A ladder of bounds on the lowest ¹A₁, ³A₁ and ³B₂ levels of LiH₃⁴⁺ (triangle with a tail, R = 1.5 bohr)

Two electrons move in the continuum around fixed nuclei: H(1), H(2) and Li form an equilateral triangle of side R, and H(3) is a distance R beyond Li, on the line from the triangle's centre, where R = 1.5. In atomic units Ĥ = h₁ + h₂ + 1/r₁₂, with h = −∇²/2 − 1/r_H(1) − 1/r_H(2) − 3/r_Li − 1/r_H(3). Energies omit the nuclear repulsion, 1/1.5 + 3·3/1.5 + 2·1/2.898 ≈ 7.357. The point group is C2v, with H(1) at (0, 0.75, −1.12), H(2) at (0, −0.75, −1.12), Li at (0, 0, 0.18) and H(3) at (0, 0, 1.68). In each of the sectors ¹A₁ (totally symmetric), ³A₁ and ³B₂ (transforming like y), the levels are E₀ ≤ E₁ ≤ …, with each multiplet counted once. Enclose E₀.

Bounds are rounded outwards (lower ones and ρ down, upper ones up). Percentage gaps come from the printed numbers.

The simplest bound unites the centres. With the hydrogen-like g_A = −∇²/2 − 6/r_A, h = (1/6)g_H(1) + (1/6)g_H(2) + (1/2)g_Li + (1/6)g_H(3), so dropping the repulsion and filling each g's shells gives at least −36 for singlets (1s²) and −22.5 for triplets (1s 2s). The states of h below −0.84 are counted by the eigenvalues above 1 of its Birman–Schwinger kernel. Expanding that in 2024 Sturmians, with a bound on the rest, shows that eigenvalue number 31 is at most 0.962, so there are only 30: 13×a₁ + 7×b₂ + 7×b₁ + 3×a₂. Gaussian orbitals |i⟩ approximate those, and 2×b₂ + 3×a₁ + b₁ more allow for correlation. Bounds on their residuals prove h ≥ Σ eᵢ|i⟩⟨i| − 0.84(1 − P), where P projects on all 36. These are the main ones used below, with their radius about the centre of charge, their mean inverse distance from each kind of centre (which shows where they sit) and their e:

orbital | √⟨r²⟩ | ⟨1/r_H(1)⟩ | ⟨1/r_Li⟩ | ⟨1/r_H(3)⟩ | e
1a₁ | 0.602 | 0.68 | 2.99 | 0.66 | −6.509
2a₁ | 1.40 | 1.04 | 0.89 | 0.52 | −3.469
1b₂ | 1.45 | 0.81 | 0.86 | 0.47 | −2.956
3a₁ | 1.75 | 0.47 | 0.92 | 1.16 | −2.905
2b₂ | 1.9 | 0.71 | 0.64 | 0.52 | −2.040
4a₁ | 2.0 | 0.55 | 0.63 | 0.60 | −1.995
5a₁ | 2.6 | 0.56 | 0.57 | 0.42 | −1.728
3b₂ | 2.9 | 0.41 | 0.50 | 0.37 | −1.518
4b₂ | 3.0 | 0.43 | 0.40 | 0.44 | −1.227

¹A₁ has 16·17/2 (a₁⊗a₁) + 9·10/2 (b₂⊗b₂) + 8·9/2 (b₁⊗b₁) + 3·4/2 (a₂⊗a₂) = 223 configurations. ³A₁ has 16·15/2 (a₁⊗a₁) + 9·8/2 (b₂⊗b₂) + 8·7/2 (b₁⊗b₁) + 3·2/2 (a₂⊗a₂) = 187 configurations. ³B₂ has 16·9 (a₁⊗b₂) + 8·3 (b₁⊗a₂) = 168 configurations. Without repulsion a configuration has its bare energy, the sum of its e. A state with an electron outside P is only known to lie above −6.509 − 0.84 = −7.349, a ceiling on every bound from these orbitals. Bazley's projection restores part of the repulsion: by Cauchy–Schwarz, 1/r₁₂ is at least the operator that is (Q r₁₂ Q)⁻¹ on a set Q of configurations and 0 elsewhere, so that replacement lowers every level.

Alone in Q, a configuration is lifted by 1/⟨r₁₂⟩, which is less than its true ⟨1/r₁₂⟩, while the others stay at their bare energies. The lowest few are:

sector | configuration | bare | ⟨r₁₂⟩ | bare + 1/⟨r₁₂⟩ | ⟨1/r₁₂⟩
¹A₁ | (1a₁)² | −6.509 − 6.509 = −13.018 | 0.7321 | −11.65 | 1.87
¹A₁ | 1a₁ 2a₁ | −6.509 − 3.469 = −9.978 | 1.425 | −9.28 | 0.912
¹A₁ | 1a₁ 3a₁ | −6.509 − 2.905 = −9.414 | 1.618 | −8.80 | 0.864
¹A₁ | 1a₁ 4a₁ | −6.509 − 1.995 = −8.504 | 1.986 | −8.00 | 0.614
³A₁ | 1a₁ 2a₁ | −6.509 − 3.469 = −9.978 | 1.546 | −9.33 | 0.748
³A₁ | 1a₁ 3a₁ | −6.509 − 2.905 = −9.414 | 1.672 | −8.82 | 0.689
³A₁ | 1a₁ 4a₁ | −6.509 − 1.995 = −8.504 | 1.995 | −8.00 | 0.578
³A₁ | 1a₁ 5a₁ | −6.509 − 1.728 = −8.237 | 2.558 | −7.85 | 0.504
³B₂ | 1a₁ 1b₂ | −6.509 − 2.956 = −9.465 | 1.537 | −8.81 | 0.763
³B₂ | 1a₁ 2b₂ | −6.509 − 2.040 = −8.549 | 1.920 | −8.03 | 0.609
³B₂ | 1a₁ 3b₂ | −6.509 − 1.518 = −8.027 | 2.804 | −7.67 | 0.454
³B₂ | 1a₁ 4b₂ | −6.509 − 1.227 = −7.736 | 2.863 | −7.39 | 0.401

With Q made of all configurations of the lowest orbitals (33 s in all), each sector's first two levels are bounded as follows:

orbitals | size of Q in ¹A₁ | E₀ ≥ | E₁ ≥ | size of Q in ³A₁ | E₀ ≥ | E₁ ≥ | size of Q in ³B₂ | E₀ ≥ | E₁ ≥
1 | 1 | −11.653 | −9.978 | 0 | −9.978 | −9.414 | 0 | −9.465 | −8.549
2 | 3 | −11.637 | −9.414 | 1 | −9.414 | −9.331 | 0 | −9.465 | −8.549
3 | 4 | −11.634 | −9.414 | 1 | −9.414 | −9.331 | 2 | −8.815 | −8.549
4 | 7 | −11.595 | −9.258 | 3 | −9.324 | −8.812 | 3 | −8.809 | −8.549
6 | 10 | −11.592 | −9.256 | 4 | −9.323 | −8.812 | 6 | −8.806 | −8.027
9 | 21 | −11.582 | −9.222 | 12 | −9.302 | −8.809 | 10 | −8.804 | −8.027
13 | 34 | −11.578 | −9.221 | 21 | −9.302 | −8.808 | 21 | −8.785 | −8.019
30 | 153 | −11.558 | −9.210 | 123 | −9.294 | −8.787 | 112 | −8.778 | −8.004
33 | 190 | −11.541 | −9.188 | 157 | −9.283 | −8.780 | 141 | −8.776 | −7.994
36 | 223 | −11.443 | −9.180 | 187 | −9.277 | −8.763 | 168 | −8.757 | −7.990

For a normalized ψ of K symmetrized correlated Gaussians, λ = ⟨Ĥ⟩ is an upper bound and r = (Ĥ − λ)ψ is the residual. If λ < ρ ≤ E₁, then (Ĥ − E₀)(Ĥ − ρ) ≥ 0, which gives Temple's E₀ ≥ λ − ‖r‖²/(ρ − λ). Even with half its kinetic energy, h is certified to stay above −12. So with T the electrons' kinetic energy and any s > 0, Ĥ + c ≥ (T + s)/2 for c = 24 + s/2. Dividing the product by Ĥ + c discounts the residual's short wavelengths, and gives the weighted bound E₀ ≥ λ − μ(ρ + c)/(ρ − λ) for a certified μ ≥ 2⟨r|(T + s)⁻¹|r⟩. Both norms are rounded up far enough to cover the rounding of λ.

¹A₁ has ρ = −9.18, s = 5 and c = 26.5:

K | λ | ‖r‖² | μ | Temple's bound | weighted bound | seconds
4 | −11.238 | 23.0 | 0.122 | −22.5 | −12.265 | 0.2
8 | −11.285 | 13.1 | 0.0329 | −17.51 | −11.556 | 0.4
16 | −11.2983 | 7.72 | 0.00830 | −14.95 | −11.3662 | 0.9
32 | −11.30168 | 2.89 | 0.00109 | −12.67 | −11.31058 | 2.3
64 | −11.302079 | 1.44 | 0.000117 | −11.981 | −11.303034 | 6.7
128 | −11.3021208 | 0.422 | 1.02×10⁻⁵ | −11.501 | −11.3022041 | 22
256 | −11.3021242 | 0.291 | 1.36×10⁻⁶ | −11.440 | −11.3021353 | 86

In the last row ρ − λ = 2.1221242, so the weighted bound subtracts 1.36×10⁻⁶·17.32/2.1221242 ≤ 0.0000111.

³A₁ has ρ = −8.763, s = 5 and c = 26.5:

K | λ | ‖r‖² | μ | Temple's bound | weighted bound | seconds
4 | −9.138 | 17.9 | 0.119 | −56.9 | −14.767 | 0.2
8 | −9.218 | 13.1 | 0.0645 | −38.1 | −11.733 | 0.4
16 | −9.248 | 8.01 | 0.0188 | −25.8 | −9.936 | 0.9
32 | −9.256 | 3.61 | 0.00315 | −16.58 | −9.370 | 2.4
64 | −9.2573 | 1.71 | 0.000426 | −12.72 | −9.2726 | 6.3
128 | −9.25754 | 0.603 | 4.70×10⁻⁵ | −10.48 | −9.25923 | 23
256 | −9.257562 | 0.272 | 6.18×10⁻⁶ | −9.808 | −9.257784 | 85

In the last row ρ − λ = 0.494562, so the weighted bound subtracts 6.18×10⁻⁶·17.737/0.494562 ≤ 0.000222.

³B₂ has ρ = −7.99, s = 5 and c = 26.5:

K | λ | ‖r‖² | μ | Temple's bound | weighted bound | seconds
4 | −8.646 | 16.2 | 0.120 | −33.4 | −12.032 | 0.2
8 | −8.713 | 10.9 | 0.0450 | −23.8 | −9.866 | 0.6
16 | −8.734 | 5.33 | 0.0106 | −15.90 | −8.998 | 1.3
32 | −8.7386 | 3.22 | 0.00228 | −13.04 | −8.7950 | 2.7
64 | −8.73950 | 1.33 | 0.000335 | −10.52 | −8.74778 | 6.9
128 | −8.73961 | 0.507 | 5.67×10⁻⁵ | −9.416 | −8.74102 | 23
256 | −8.739638 | 0.346 | 9.17×10⁻⁶ | −9.202 | −8.739865 | 86

In the last row ρ − λ = 0.749638, so the weighted bound subtracts 9.17×10⁻⁶·18.51/0.749638 ≤ 0.000227.

Here are the lower bounds together. In brackets is each one's gap to the best upper bound, relative to the ionization energy (the ion's ground energy, from a separate trial function, less this level's upper bound: −6.507 + 11.302 = 4.795 for ¹A₁, −6.507 + 9.257 = 2.750 for ³A₁, −6.507 + 8.739 = 2.232 for ³B₂).

method | ¹A₁ | ³A₁ | ³B₂
united centres | −36 (515%) | −22.5 (482%) | −22.5 (617%)
bare | −13.018 (36%) | −9.978 (26%) | −9.465 (32%)
Bazley, one configuration | −11.653 (7.3%) | −9.414 (5.7%) | −8.815 (3.4%)
Bazley, 36 orbitals | −11.443 (2.9%) | −9.277 (0.71%) | −8.757 (0.78%)
Temple | −11.440 (2.9%) | −9.808 (20%) | −9.202 (21%)
weighted | −11.3021353 (0.00023%) | −9.257784 (0.0081%) | −8.739865 (0.010%)
E₀ ∈ | [−11.3021353, −11.3021242] | [−9.257784, −9.257562] | [−8.739865, −8.739638]

³A₁ − ¹A₁ is in [2.0443402, 2.0445733], and the first row whose bound on ³A₁ proves that order is "bare". ³B₂ − ¹A₁ is in [2.5622592, 2.5624973], and the first row whose bound on ³B₂ proves that order is "bare". Adding at least 7.356 for the centres puts ¹A₁ above −3.947, at least 3.275 above separated ground-state Li⁺ + H⁺ + H⁺ + H⁺ (at most −(3 − 5/16)² ≤ −7.222, by a screened 1s² trial function). Adding at least 7.356 for the centres puts ³A₁ above −1.902, at least 3.098 above separated ground-state Li²⁺ + H + H⁺ + H⁺ (−9/2 − 1/2 = −5). The lowest triplet is ³A₁, as the same methods give ³B₂ ≥ −8.739865, ³B₁ ≥ −8.530 and ³A₂ ≥ −7.696. The last trial functions have these means, which are not bounds (Σ runs over the electrons, and equivalent centres are averaged):

state | kinetic energy | r₁₂ | 1/r₁₂ | Σ1/r_H(1) | Σ1/r_Li | Σ1/r_H(3)
¹A₁ | 7.250 | 0.867 | 1.558 | 1.372 | 5.349 | 1.318
³A₁ | 5.942 | 1.67 | 0.687 | 1.722 | 3.767 | 1.141
³B₂ | 5.782 | 1.71 | 0.682 | 1.497 | 3.702 | 1.103